He⁺ in a spherical cavity with a Robin wall: Temple and Lehmann bounds

In atomic units, H = −½∇² − 2/r acts in the 3D continuum region r < 0.25, with ∂ψ/∂r = ½ψ at r = 0.25. Enclose E, the lowest level with ℓ = 0. Levels are counted within that sector.

Bounds, including intermediate ones, are rounded outwards (lower ones down, upper ones up). Gaps and percentages come from the printed numbers.

If E < ρ ≤ E₂, the second level, then (H − E)(H − ρ) ≥ 0. That gives Temple's E ≥ ⟨H⟩ − variance/(ρ − ⟨H⟩) whenever ⟨H⟩ < ρ. A polynomial with one node whose local energy Hψ/ψ is proved to exceed 136 shows that E₂ does too. Take ρ = 136.

Put r = 0.25x and write the radial function as f(x). On 0 < x < 1,
  Hf = [−8x f″ − 16f′ − 8f]/x.
The measure is x² dx, and f needs f′(1) = (1/8)f(1). The first three basis functions are
  f₁ = 7 + x,  Hf₁ = −72/x − 8
  f₂ = 15x − 7x²,  Hf₂ = −240/x + 216 + 56x
  f₃ = 23x² − 15x³,  Hf₃ = −1104 + 1256x + 120x²
i, j | ⟨fᵢ, fⱼ⟩ | ⟨fᵢ, Hfⱼ⟩ | ⟨Hfᵢ, Hfⱼ⟩
1, 1 | 601/30 | −890/3 | 17344/3
1, 2 | 1097/60 | −1264/5 | 8432
2, 2 | 17 | −2546/15 | 95136/5
1, 3 | 1721/105 | −1074/5 | 7680
2, 3 | 867/56 | −1676/15 | 90256/5
3, 3 | 401/28 | −2717/105 | 972032/35

Alone, f₁ has ⟨H⟩ = −8900/601 ≈ −14.8087 and variance 69.29. Subtracting 69.29/150.8 ≈ 0.4595 gives E ≥ −15.269.
The 2×2 secular equation 3233ε² − 411632ε − 6970432 = 0 has roots −15.134 and 142.46 (rounded up), so E ≤ −15.134. Lehmann's vector, which maximizes the Temple bound, is near
  f = 10f₁ − 3f₂ = 70 − 35x + 21x²,
  Hf = −728 − 168x,
with ⟨H⟩ = −17171/1135 ≈ −15.128634 and variance 0.9464. Subtracting 0.9464/151.1 ≈ 0.006263 gives E ≥ −15.13490.
The 3×3 secular equation ε³ − 621.002ε² + 58788.5ε + 1.03547e6 ≈ 0 has roots −15.134, 137.10 and 499.05 (rounded up), so E ≤ −15.134. Lehmann's vector is near
  f = 262f₁ − 78f₂ + f₃ = 1834 − 908x + 569x² − 15x³,
  Hf = −144/x − 20048 − 3112x + 120x²,
with ⟨H⟩ ≈ −15.13172 and variance 0.4780. Subtracting 0.4780/151.1 ≈ 0.00316 gives E ≥ −15.13488.

More polynomials close the gap, which is given relative to Δ = E₂ − E ≈ 151:
functions | Ritz upper | Temple with Ritz's vector | Lehmann lower | gap/Δ | seconds
1 | −14.80 | −15.27 | −15.27 | 0.0031 | 0.002
2 | −15.13461 | −15.13646 | −15.13488 | 1.8e-6 | 0.003
3 | −15.134828 | −15.135114 | −15.134875 | 3.1e-7 | 0.004
4 | −15.13485223 | −15.13485272 | −15.13485239 | 1.1e-9 | 0.004

At ρ = 136, raising the lower bound from −15.134875 to −15.13485239 closes 48% of the 3-function gap.

Local-energy bounds on the same level with ∂ψ/∂r = −σψ at r = 0.25:
σ | lower | upper
0 | −12.23 | −12.22
4 | 6.24 | 6.25
40 | 46.23 | 46.24
∞ (ψ = 0) | 58.99 | 59.00
The level crosses zero between σ = 0 and 4.